Critical couplings of the tail 1/r⁵ with interior 1, from Birman–Schwinger traces

In the continuum in three dimensions, H = −∇² − g v(r) (ħ = 1, mass ½), with v(r) = 1 for r < 1 and v(r) = 1/r⁵ beyond. Bound states with ℓ = 0 appear at couplings g₁ < g₂ < …. Bound the first two from the sums Tₙ = Σⱼ gⱼ⁻ⁿ, then repeat for ℓ = 1 and for ℓ = 2.

Bounds are rounded outwards (lower ones down, upper ones up). Percentages come from the printed numbers.

At zero energy and r < 1 the radial function is f, with f″ + 2f′/r = −g v f and f(0) = 1, and for r > 1 the decaying radial function is h/r, with h″ = −g v h and h(∞) = 1. They match when the Jost function D(g) = f h + (f′h − f h′), at r = 1, vanishes. In f = Σ(−g)ⁿfₙ and h = Σ(−g)ⁿhₙ, each order multiplies by v and then turns r^p into r^(p+2)/((p + 2)(p + 3)) inside, and r^(−p) into r^(2−p)/((p − 2)(p − 1)) outside. With D = Σ(−g)ⁿdₙ:

f₁ = r²/6 and h₁ = 1/(12r³), so at r = 1, f₁ = 1/6, f₁′ = 1/3, h₁′ = −1/4
d₁ = 1/2 + 1/3 = 5/6 ≈ 0.8333333
f₂ = r⁴/120 and h₂ = 1/(504r⁶), so at r = 1, f₂ = 1/120, f₂′ = 1/30, h₂′ = −1/84
d₂ = 1/24 + 1/12 + 1/72 = 5/36 ≈ 0.1388889
f₃ = r⁶/5040 and h₃ = 1/(45360r⁹), so at r = 1, f₃ = 1/5040, f₃′ = 1/840, h₃′ = −1/5040
d₃ = 1/720 + 1/180 + 1/336 + 1/4536 = 23/2268 ≈ 0.01014109
d₄ = 13/31104, d₅ = 32941/2971987200

Decimals are shown rounded, and later steps use unrounded values. D is the determinant Π(1 − g/gⱼ) of a positive kernel, so T₁ = d₁, T₂ = d₁T₁ − 2d₂, and so on by Newton's identities:

T₂ = 25/36 − 5/18 = 5/12 ≈ 0.41666667
T₃ = 25/72 − 25/216 + 23/756 = 11/42 ≈ 0.26190476
T₄ = 55/252 − 25/432 + 115/13608 − 13/7776 = 337/2016 ≈ 0.16716270
T₅ ≈ 0.10685917

Positivity means Tₙ^(−1/n) < g₁ < Tₙ₋₁/Tₙ. By Bonferroni's inequalities, the first zero of D cut off at order n is a lower bound for odd n and an upper one for even n. A validated node count gives 1.56401174 < g₁ < 1.56401175, and brackets give each printed bound's relative error, from the middle of that interval.

n | Tₙ^(−1/n) | Tₙ₋₁/Tₙ | zero at order n
1 | 1.20 (23%) | none | 1.20 (23%)
2 | 1.549 (0.96%) | 2.00 (28%) | 1.659 (6.1%)
3 | 1.5629 (0.071%) | 1.591 (1.7%) | 1.5589 (0.33%)
4 | 1.563922 (0.0057%) | 1.5668 (0.18%) | 1.56423 (0.014%)
5 | 1.5640032 (0.00055%) | 1.56433 (0.020%) | 1.5640054 (0.00041%)

Four traces also define a 2×2 Ritz problem, (T₁ − gT₂)(T₃ − gT₄) = (T₂ − gT₃)², or g² − (5110/179)g + 7560/179 = 0. Its roots G₁ ≈ 1.56528 and G₂ ≈ 26.982 give g₁ ≤ 1.5653, 2.2 times closer than T₃/T₄, and g₂ ≤ 27.0. Taking G₂⁻⁴ ≈ 1.89×10⁻⁶ out of T₄ gives g₁ ≥ 1.563926, barely above 1.563922. Taking G₁⁻² ≈ 0.40815 out of T₂ gives g₂ ≥ 10.8, which is 16% below the node count's g₂ ≈ 12.838.

For ℓ = 1, the divisors are (p + 2)(p + 5) and (p − 2)(p + 1), and D = f h + (f′h − f h′)/3:
f₁ = r²/10 and h₁ = 1/(18r³), so at r = 1, f₁ = 1/10, f₁′ = 1/5, h₁′ = −1/6
d₁ = 1/6 + 1/9 = 5/18 ≈ 0.2777778
f₂ = r⁴/280 and h₂ = 1/(972r⁶), so at r = 1, f₂ = 1/280, f₂′ = 1/70, h₂′ = −1/162
d₂ = 1/120 + 2/135 + 1/324 = 17/648 ≈ 0.02623457
f₃ = r⁶/15120 and h₃ = 1/(104976r⁹), so at r = 1, f₃ = 1/15120, f₃′ = 1/2520, h₃′ = −1/11664
d₃ = 1/5040 + 1/1512 + 11/29160 + 1/26244 = 937/734832 ≈ 0.001275121
d₄ = 2015/52907904
T₂ = 25/324 − 17/324 = 2/81 ≈ 0.02469136
T₃ = 5/729 − 85/11664 + 937/244944 = 52/15309 ≈ 0.003396695
T₄ = 130/137781 − 17/26244 + 4685/13226976 − 2015/13226976 = 1097/2204496 ≈ 0.0004976194
Then g² − (407673/5620)g + 625968/1405 = 0, so 6.6955 ≤ g₁ ≤ 6.775 and, from T₂, 18.5 ≤ g₂ ≤ 65.8.

For ℓ = 2, the divisors are (p + 2)(p + 7) and (p − 2)(p + 3), and D = f h + (f′h − f h′)/5:
f₁ = r²/14 and h₁ = 1/(24r³), so at r = 1, f₁ = 1/14, f₁′ = 1/7, h₁′ = −1/8
d₁ = 1/10 + 1/15 = 1/6 ≈ 0.1666667
f₂ = r⁴/504 and h₂ = 1/(1584r⁶), so at r = 1, f₂ = 1/504, f₂′ = 1/126, h₂′ = −1/264
d₂ = 1/280 + 1/168 + 1/720 = 11/1008 ≈ 0.01091270
f₃ = r⁶/33264 and h₃ = 1/(199584r⁹), so at r = 1, f₃ = 1/33264, f₃′ = 1/5544, h₃′ = −1/22176
d₃ = 1/15120 + 1/5040 + 13/110880 + 1/71280 = 79/199584 ≈ 0.0003958233
d₄ = 155/16765056
T₂ = 1/36 − 11/504 = 1/168 ≈ 0.005952381
T₃ = 1/1008 − 11/6048 + 79/66528 = 1/2772 ≈ 0.0003607504
T₄ = 1/16632 − 11/169344 + 79/1197504 − 155/4191264 = 5/206976 ≈ 0.00002415739
Then g² − (6468/47)g + 85008/47 = 0, so 14.264 ≤ g₁ ≤ 14.72 and, from T₃, 27.7 ≤ g₂ ≤ 123.0.

In these two cases node counts give g₁ ≈ 6.7054 and 14.337, and g₂ ≈ 24.614 and 39.123, so g₂/g₁ goes from 8.21 to 3.67 and 2.73. Bargmann's 1/T₁ now falls short of g₁ by 46% and 58%, and T₂^(−1/2) by 5.1% and 9.6%. These intervals don't order the second ℓ = 0 level and the first ℓ = 2 level, which the node count puts at g ≈ 12.838 and 14.337.